Exactly solvable pieces for the SU(3) Heisenberg model on the body-centred tetragonal lattice, J = (3/4, 1)

SU(3) spins, each with three colours, sit on the infinite body-centred tetragonal lattice (square layers, each over the squares' centres of the last). Its 3D cell has one site (A), and A(0,0,1) is A shifted by (0,0,1) cells. Each cell's six bonds form two symmetry classes:
class 1, J₁ = 3/4: A–A(0,0,1), A–A(1,−1,0) (in a layer, making sheets)
class 2, J₂ = 1: A–A(1,0,0), A–A(0,1,0), A–A(1,0,1), A–A(0,1,1) (between layers, making a connected net)
H = Σ J Pᵢⱼ counts each bond once, and Pᵢⱼ swaps two sites' colours. Bound the ground-state energy per site, e.

Decimal bounds are rounded outwards (lower ones down, upper ones up). Gaps and percentages come from the printed numbers.

Let pₖ be the mean of ⟨P⟩ over class k. The classes have 2 and 4 bonds per site, so e = (3/2)p₁ + 4p₂. An operator inequality on a small piece, averaged over its symmetry copies, constrains p₁ and p₂ in any state. Minimizing e under such constraints gives a lower bound. A piece's sites are numbered as listed. The sum C of all swaps within a set equals Σ (column − row) over the boxes of its Young diagram, which has at most three rows, and subsets' diagrams combine by the Littlewood–Richardson rule. Diagrams are given by row lengths, in the order of the C terms.

Single bonds allow −1 ≤ p₁, p₂ ≤ 1, so e ≥ −11/2, with the optimum p = (−1, −1).

Stars.
(a) On the eight-arm star {A, A(1,0,0), A(−1,0,0), A(0,1,0), A(0,−1,0), A(1,0,1), A(−1,0,−1), A(0,1,1), A(0,−1,−1)}, P₁₂+P₁₃+P₁₄+P₁₅+P₁₆+P₁₇+P₁₈+P₁₉ = C(1…9) − C(2…9) has minimum −2, at [4,4,1] [4,4] (C = 6, 8), [5,3,1] [5,3] (C = 8, 10), [6,2,1] [6,2] (C = 12, 14) and others, and next −1. Its eight bonds of class 2 give 8p₂ ≥ −2, which the last optimum's −8 violates.
(b) On the twelve-arm star {A, A(1,0,0), A(−1,0,0), A(0,1,0), A(0,−1,0), A(0,0,1), A(0,0,−1), A(1,−1,0), A(−1,1,0), A(1,0,1), A(−1,0,−1), A(0,1,1), A(0,−1,−1)}, P₁₂+P₁₃+P₁₄+P₁₅+P₁₆+P₁₇+P₁₈+P₁₉+P₁,₁₀+P₁,₁₁+P₁,₁₂+P₁,₁₃ = C(1…13) − C(2…13) has minimum −2, at [6,6,1] [6,6] (C = 22, 24), [7,5,1] [7,5] (C = 24, 26), [8,4,1] [8,4] (C = 28, 30) and others, and next −1. Its four class-1 and eight class-2 bonds give 4p₁ + 8p₂ ≥ −2, which the last optimum's −12 violates.
By (a) and (b), e = (1/8)(8p₂) + (3/8)(4p₁ + 8p₂) ≥ −1/4 − 3/4 = −1, now at p = (0, −1/4).

Simplices.
(c) On the tetrahedron {A, A(1,0,0), A(0,1,0), A(0,0,−1)}, P₁₂+P₁₃+P₁₄+P₂₃+P₂₄+P₃₄ = C(1…4) has minimum −2, at [2,1,1], and next 0, at [2,2]. Its bonds 1–4, 2–3 (class 1) and 1–2, 1–3, 2–4, 3–4 (class 2) give 2p₁ + 4p₂ ≥ −2, which the last optimum's −1 satisfies.
They gain nothing, as p = (0, −1/4) still satisfies the one inequality kept for these pieces.

Complete multipartite pieces.
(d) On the complete multipartite graph of 1 + 1 + 4 sites {A, A(1,0,0), A(0,1,0), A(0,0,−1), A(1,−1,0), A(1,0,1)}, P₁₂+P₁₃+P₁₄+P₁₅+P₁₆+P₂₃+P₂₄+P₂₅+P₂₆ = C(1…6) − C(3…6) has minimum −3, at [2³] [2,2] (C = −3, 0) and [4,1,1] [4] (C = 3, 6), and next −2, at [3,2,1] [3,1] (C = 0, 2). Its bonds 1–4, 1–5, 2–3, 2–6 (class 1) and 1–2, 1–3, 1–6, 2–4, 2–5 (class 2) give 4p₁ + 5p₂ ≥ −3, which the last optimum's −5/4 satisfies.
They gain nothing, as p = (0, −1/4) still satisfies all 7 inequalities kept for these pieces. The others aren't listed here.

Pieces with weighted inner bonds gain nothing, as p = (0, −1/4) still satisfies all 59 inequalities kept for these pieces, which aren't listed here.

Trial states give upper bounds.
A group of n sites, antisymmetrized in n colours, has P = −1 inside. Between groups of n and m sites with s colours in common, ⟨P⟩ = s/(nm).
Colour {A, A(0,−1,0)} with 1,2 and {A(0,0,1)} with 3, and repeat by (1,1,1), (1,0,−1) and (1,−1,0). Then p₁ = (2 × 0 + 3 × 1/2 + 1)/6 = 5/12 and p₂ = (−1 + 8 × 0 + 3 × 1/2)/12 = 1/24, so e ≤ 19/24 < 0.7917.
Colour {A, A(0,−1,0), A(0,0,1)} with 1,2,3, and repeat by (1,0,0), (1,−1,1) and (0,1,2). Then p₁ = (−1 + 5 × 1/3)/6 = 1/9 and p₂ = (2 × (−1) + 10 × 1/3)/12 = 1/9, so e ≤ 11/18 < 0.6112.
Random colours have e = 11/6, and the second state gains 11/9 on that.

Each row keeps the pieces above it, except in the last column. Gaps run from the exact fractions above to the 11/18 of the second state, relative to that gain.
pieces added | inequalities kept for these pieces (the strongest for each left side) | e ≥ | gap | e ≥ from these and single bonds
single bonds | 4 | −5.5000 | 500% | −5.5000
stars | 7 | −1.0000 | 132% | −1.0000
simplices | 1 | −1.0000 | 132% | −2.5000
complete multipartite pieces | 7 | −1.0000 | 132% | −1.8334
pieces with weighted inner bonds | 59 | −1.0000 | 132% | −1.8405
The last column also rests on:
  p₁ + 8p₂ ≥ −3, from equal weights on the complete multipartite graph of 1 + 1 + 4 sites {A, A(0,0,1), A(−1,0,0), A(0,−1,0), A(1,0,1), A(0,1,1)}
  p₁ + 12p₂ ≥ −5, from weights 2 (1–3, 1–4, 1–5, 2–3, 2–4, 2–5) and 1 (1–2) on the 5-site piece {A, A(0,0,1), A(−1,0,0), A(0,−1,0), A(1,0,1)}
  5p₁ + 13p₂ ≥ −6, from weights 3 (1–2, 1–3, 1–4, 1–5) and 2 (3–4, 3–5, 4–5) on the 5-site piece {A, A(−1,0,0), A(1,0,0), A(0,1,0), A(0,0,−1)}
  for simplices, e = p₂ + (3/4)(2p₁ + 4p₂) ≥ −1 − 3/2 = −5/2
  for complete multipartite pieces, e = (8/27)(4p₁ + 5p₂) + (17/54)(p₁ + 8p₂) ≥ −8/9 − 17/18 = −11/6
  for pieces with weighted inner bonds, e = (1/94)(p₁ + 12p₂) + (14/47)(5p₁ + 13p₂) ≥ −5/94 − 84/47 = −173/94
Of the inequalities kept in all rows together, 67 aren't printed above, as no bound in the table needs them.

So −1.0000 ≤ e ≤ 0.6112. The second state leaves slack 26/9 in (a) and 10/3 in (b). Multiplied by 1/8 and 3/8, that is 22% and 78% of the gap of 29/18. With e ≤ 11/18, single bonds and the lettered inequalities force −0.250 ≤ p₂ ≤ 0.528.

Varying J₁ alone also uses:
  4p₁ ≥ −2, from equal weights on the four-arm star {A, A(0,0,1), A(0,0,−1), A(1,−1,0), A(−1,1,0)}
The bound is then a broken line:
J₁ | optimal p | e ≥
0 to 1 | (0, −1/4) | −1
1 to 2 | (−1/2, 0) | −J₁